Cutting a C₁₁H₁₁ anion with one pentagon into fragments: lower bounds in the extended Hubbard model

The neutral parent is C₁₁H₁₁, with the SMILES [CH2]C(=C)C1=CC(=C)C=C1C=C. Its 11 carbons, numbered in that order, have one π orbital each, and the 11 bonds are 1–2–3, 4–5–6–7, 8–9–10–11, 2–4, 4–9 and 6–8. The Hamiltonian is H = −t Σ hᵢⱼ + U Σ nᵢ↑nᵢ↓ + V Σ (nᵢ − 1)(nⱼ − 1), where hᵢⱼ = Σσ (c†ᵢσ cⱼσ + h.c.) hops along a bond. Here t = 1, U = 4 and V = 1.5 on the bonds, so energies are in units of t.

We bound E₀, the lowest energy of this finite lattice model with 12 π electrons, using interacting pieces of at most six atoms.

Bounds are rounded outwards (lower ones down, upper ones up). Gaps and percentages come from the printed numbers.

From above, the best determinant found, which breaks spin symmetry with |n↑ − n↓| up to 0.79, gives −4.029 and a Lanczos vector of spin 1 over 213,444 determinants gives E₀ ≤ −5.060, with a hopping energy of −11.7. For a lower bound, put xᵢ = nᵢ − 1 and qᵢ = xᵢ²/2. Since Σxᵢ = 1, the on-site terms equal 4Σqᵢ + 2, and any multiple μ(Σxᵢ − 1) can be subtracted. If H is cut into pieces, E₀ is at least the sum of their lowest eigenvalues, each taken over all electron numbers N and spins S (Anderson's bound).

Start with the bonds. Each term is shared equally among those of the 11 pieces that contain it. Here μ = 1.8, which leaves a constant of 3.8. Like pieces share a row.

piece | how many | N, S | energy ≥
−h₁₂ + 4q₁ + (4/3)q₂ − 1.8x₁ − 0.6x₂ + 1.5x₁x₂ | 3 | 2, 0 | −1.696
−h₂₄ + (4/3)(q₂ + q₄) − 0.6(x₂ + x₄) + 1.5x₂x₄ | 2 | 2, 0 | −2.086
−h₄₅ + (4/3)q₄ + 2q₅ − 0.6x₄ − 0.9x₅ + 1.5x₄x₅ | 5 | 2, 0 | −1.939
−h₁₀,₁₁ + 2q₁₀ + 4q₁₁ − 0.9x₁₀ − 1.8x₁₁ + 1.5x₁₀x₁₁ | 1 | 2, 0 | −1.479

So E₀ ≥ 3.8 − 3×1.696 − 2×2.086 − 5×1.939 − 1.479 = −16.634. The pieces' ground states disagree: ⟨q₁₀⟩ is 0.187 in {10, 11} but 0.245 in {9, 10} (the symmetry-averaged trial state has 0.157). Moving a little of a term to the piece where it contributes the higher energy raises the sum.

The next table tunes the shares, then adds a free-electron piece that spans the whole graph (its minimum is −Σ|one-electron levels|), and then lets overlapping pieces trade terms Sᵢ·Sⱼ, xᵢxⱼ and longer hops that cancel in the sum. Each entry has its own tuned μ. A piece that lies inside a larger one is dropped. A linking piece is a bond that those rings miss, with its neighbours if that makes at most six.

pieces | how many | atoms in each | equal | tuned | free piece | trades | gap/hopping energy | seconds
bonds | 11 | 2 | −16.613 | −15.729 | −8.841 | −8.841 | 32% | 1.8
stars (an atom and its neighbours) | 7 | 3–4 | −7.578 | −6.207 | −6.205 | −6.120 | 9.1% | 4.5
connected triples | 15 | 3 | −9.585 | −8.380 | −7.384 | −7.222 | 18% | 4.2
pentagons with linking pieces | 4 | 4–6 | −6.451 | −5.780 | −5.780 | −5.630 | 4.9% | 15
connected sets of four | 22 | 4 | −9.769 | −6.151 | −6.147 | −5.960 | 7.7% | 24
bonds with all their neighbours | 7 | 5–6 | −7.794 | −5.711 | −5.711 | −5.448 | 3.3% | 29

For the bonds with all their neighbours, the three steps remove 76%, 0% and 10% of the equal shares' gap.

Here is a whole certificate on the bonds with all their neighbours, with the shares from the column “tuned” rounded. Here μ = 1.2, which leaves a constant of 3.2. A piece's slack is its mean in the trial state less its bound.

piece | copies | N, S | energy ≥ | slack
−(h₁₂ + h₂₃) − 0.98h₂₄ − 0.71h₄₅ − 0.47h₄₉ + 4(q₁ + q₂ + q₃) + 3.1q₄ + 1.14q₅ + 0.16q₉ − 1.2(x₁ + x₂ + x₃) − 0.78x₄ − 0.43x₅ − 0.05x₉ + 1.5(x₁x₂ + x₂x₃) + 1.48x₂x₄ + 0.94x₄x₅ + 0.57x₄x₉ | 1 | 6, 0 | −3.233 | 0.204
−0.01(h₂₄ + h₄₉) − 0.03h₄₅ + 0.06q₄ + 0.08q₅ + 0.01q₆ − 0.02(x₄ + x₅) − 0.01x₆ + 0.01(x₂x₄ + x₄x₉) + 0.02x₄x₅ + 0.03x₅x₆ | 1 | 4, 0 | −0.059 | 0.019
−0.01(h₂₄ + h₉,₁₀) − 0.02(h₄₅ + h₈₉) − 0.03h₄₉ + 0.08q₄ + 0.03(q₅ + q₈) + 0.07q₉ + 0.01q₁₀ − 0.02(x₄ + x₉) − 0.01(x₅ + x₈) + 0.01(x₂x₄ + x₉x₁₀) + 0.03(x₄x₅ + x₄x₉) + 0.02x₈x₉ | 1 | 7, 1/2 | −0.083 | 0.013
−0.24h₄₅ − 0.62h₅₆ − 0.53h₆₇ − 0.44h₆₈ + 0.36q₄ + 2.19q₅ + 2.09q₆ + 2.13q₇ + 0.68q₈ − 0.26x₄ − 0.61x₅ − 0.63x₆ − 0.64x₇ − 0.17x₈ + 0.51x₄x₅ + 0.93x₅x₆ + 0.79x₆x₇ + 0.6x₆x₈ | 1 | 6, 0 | −1.453 | 0.115
−0.01(h₄₉ + h₉,₁₀) − 0.02h₈₉ + 0.01q₆ + 0.06q₈ + 0.03q₉ − 0.01(x₈ + x₉) + 0.01(x₄x₉ + x₈x₉ + x₉x₁₀) + 0.02x₆x₈ | 1 | 4, 0 or 4, 1 | −0.041 | 0.010
−0.48h₄₉ − 0.72h₈₉ − 0.98h₉,₁₀ − h₁₀,₁₁ + 0.4q₄ + 1.25q₈ + 3.47q₉ + 3.99q₁₀ + 4q₁₁ − 0.12x₄ − 0.45x₈ − 0.9x₉ − 1.2(x₁₀ + x₁₁) + 0.88x₄x₉ + 1.12x₈x₉ + 1.48x₉x₁₀ + 1.5x₁₀x₁₁ | 1 | 5, 1/2 | −2.744 | 0.203
−0.38h₅₆ − 0.47h₆₇ − 0.56h₆₈ − 0.24h₈₉ + 0.56q₅ + 1.89q₆ + 1.87q₇ + 1.98q₈ + 0.27q₉ − 0.13x₅ − 0.56(x₆ + x₇ + x₈) − 0.22x₉ + 0.54x₅x₆ + 0.71x₆x₇ + 0.88x₆x₈ + 0.35x₈x₉ | 1 | 6, 1 | −1.320 | 0.109

So E₀ ≥ 3.2 − 3.233 − 0.059 − 0.083 − 1.453 − 0.041 − 2.744 − 1.320 = −5.733. The slacks add up to 0.673, which is this certificate's gap, and 30% of that lies in the piece on {1, 2, 3, 4, 5, 9}. The best entry in the table of all the cuts gives −5.448 ≤ E₀ ≤ −5.060.